Levels of the one-dimensional well sech²(x) + 0.5 sech(x) tanh(x), from integrals of the potential

On the whole line, H = −d²/dx² − g v(x), with v = sech²(x) + 0.5 sech(x) tanh(x). Write its levels as −κ², with κ₁ > κ₂ > …. Bound κ₁ for g = 0.25, 0.8, 1.8, 3, 6 and 15, using only integrals of v and its derivatives. Relative errors are in brackets.

Bounds are rounded outwards (lower ones down, upper ones up). Percentages come from the printed numbers.

The Faddeev–Zakharov trace identities say that Σκ = I₁ + m₀, Σκ³ = I₃ − 3m₂, Σκ⁵ = I₅ + 5m₄ and Σκ⁷ = I₇ − 7m₆. The I are the Korteweg–de Vries integrals below, and mₙ = −∫₀^∞ kⁿ ln|t(k)| dk/π, where t is the transmission amplitude. Since |t| ≤ 1, the mₙ are moments of a positive measure, and dropping them gives bounds that alternate in direction.

Here v′ = (1/2 − tanh²(x) − 2 sech(x) tanh(x)) sech(x) and v″ = (−5 tanh(x)/2 + 3 tanh³(x) − 2 sech(x) + 6 sech(x) tanh²(x)) sech(x). Over the whole line, and enclosed in interval arithmetic,
∫v = 2
∫v² = 3/2 = 1.5
∫v³ = 19/15 ≈ 1.266667
∫v⁴ = 1.15
∫v′² = 1.3
∫vv′² = 79/105 ≈ 0.7523810
∫v″² = 53/14 ≈ 3.785714

I₁ = (1/4)∫gv ≈ 0.5000000g
I₃ = (3/16)∫g²v² ≈ 0.2812500g²
I₅ = (5/32)∫(g³v³ − g²v′²/2) ≈ 0.1979167g³ − 0.1015625g²
I₇ = (35/256)∫(g⁴v⁴ − 2g³vv′² + g²v″²/5) ≈ 0.1572266g⁴ − 0.2057292g³ + 0.1035156g²

For g ≤ 1.8 there is exactly one level: I₁ > 0 requires one, a wall at x = 0.6 removes at most one, and a validated node count finds none on either side of it. So κ₁ lies above I₁ and I₅^(1/5) (if I₅ > 0), and below I₃^(1/3) and I₇^(1/7). Cauchy–Schwarz does better: m₂² ≤ m₀m₄ raises the lower bound, and m₄² ≤ m₂m₆ lowers the upper one. Errors are measured from the middle of the node count's interval.
- g = 0.25: the four integrals are about 0.125000, 0.0175781, −0.00325521 and 0.00386937. So κ₁ is above 0.125 (41%), and below 0.261 (23%) and 0.453 (113%). Cauchy–Schwarz leaves 0.156 (27%) to 0.241 (13%), and node counting gives 0.2125 < κ₁ < 0.2126.
- g = 0.8: the four integrals are about 0.400000, 0.180000, 0.0363334 and 0.0253166. So κ₁ is above 0.400 (26%) and 0.515 (5.1%), and below 0.565 (4.1%) and 0.592 (9.1%). Cauchy–Schwarz leaves 0.527 (2.9%) to 0.5488 (1.2%), and node counting gives 0.54249 < κ₁ < 0.54250.
- g = 1.8: the four integrals are about 0.900000, 0.911250, 0.825188 and 0.786080. So κ₁ is above 0.900 (6.7%) and 0.9623 (0.22%), and below 0.9695 (0.53%) and 0.9662 (0.19%). Cauchy–Schwarz leaves 0.9629 (0.15%) to 0.96485 (0.048%), and node counting gives 0.964387 < κ₁ < 0.964388.

With any number of levels, κ₁³ ≤ I₃, κ₁⁷ ≤ I₇ and κ₁² ≥ I₅/I₃. If κ₁³ has to exceed I₃/2, then κ₁⁵ + (I₃ − κ₁³)^(5/3) ≥ I₅ is stronger.
- g = 3: the four integrals are about 1.50000, 2.53125, 4.42969 and 8.11231. So κ₁ is below 1.363 (1.1%) and 1.34859 (0.051%), and above 1.322 (1.9%) and 1.3454 (0.19%). As I₁ exceeds the best upper bound, there are at least two levels. Node counting gives 1.347898 < κ₁ < 1.347899, and numerically κ ≈ 1.348 and 0.3479, whose cubes make up 98% of I₃.
- g = 6: the four integrals are about 3.00000, 10.1250, 39.0938 and 163.055. So κ₁ is below 2.164 (4.7%) and 2.0704 (0.15%), and above 1.96 (5.2%) and 2.0643 (0.15%). As I₁ exceeds the best upper bound, there are at least two levels. Node counting gives 2.06736 < κ₁ < 2.06737, and numerically κ ≈ 2.067, 1.067 and 0.06736, whose cubes make up 99% of I₃.
- g = 15: the four integrals are about 7.50000, 63.2813, 645.117 and 7288.55. So κ₁ is below 3.99 (14%) and 3.563 (1.4%), and above 3.19 (9.3%) and 3.34 (5.0%). As I₁ exceeds twice the best upper bound, there are at least three levels. Node counting gives 3.5152 < κ₁ < 3.5153, and numerically κ ≈ 3.5153, 2.5153, 1.5153 and 0.51525, whose cubes make up 99.5% of I₃.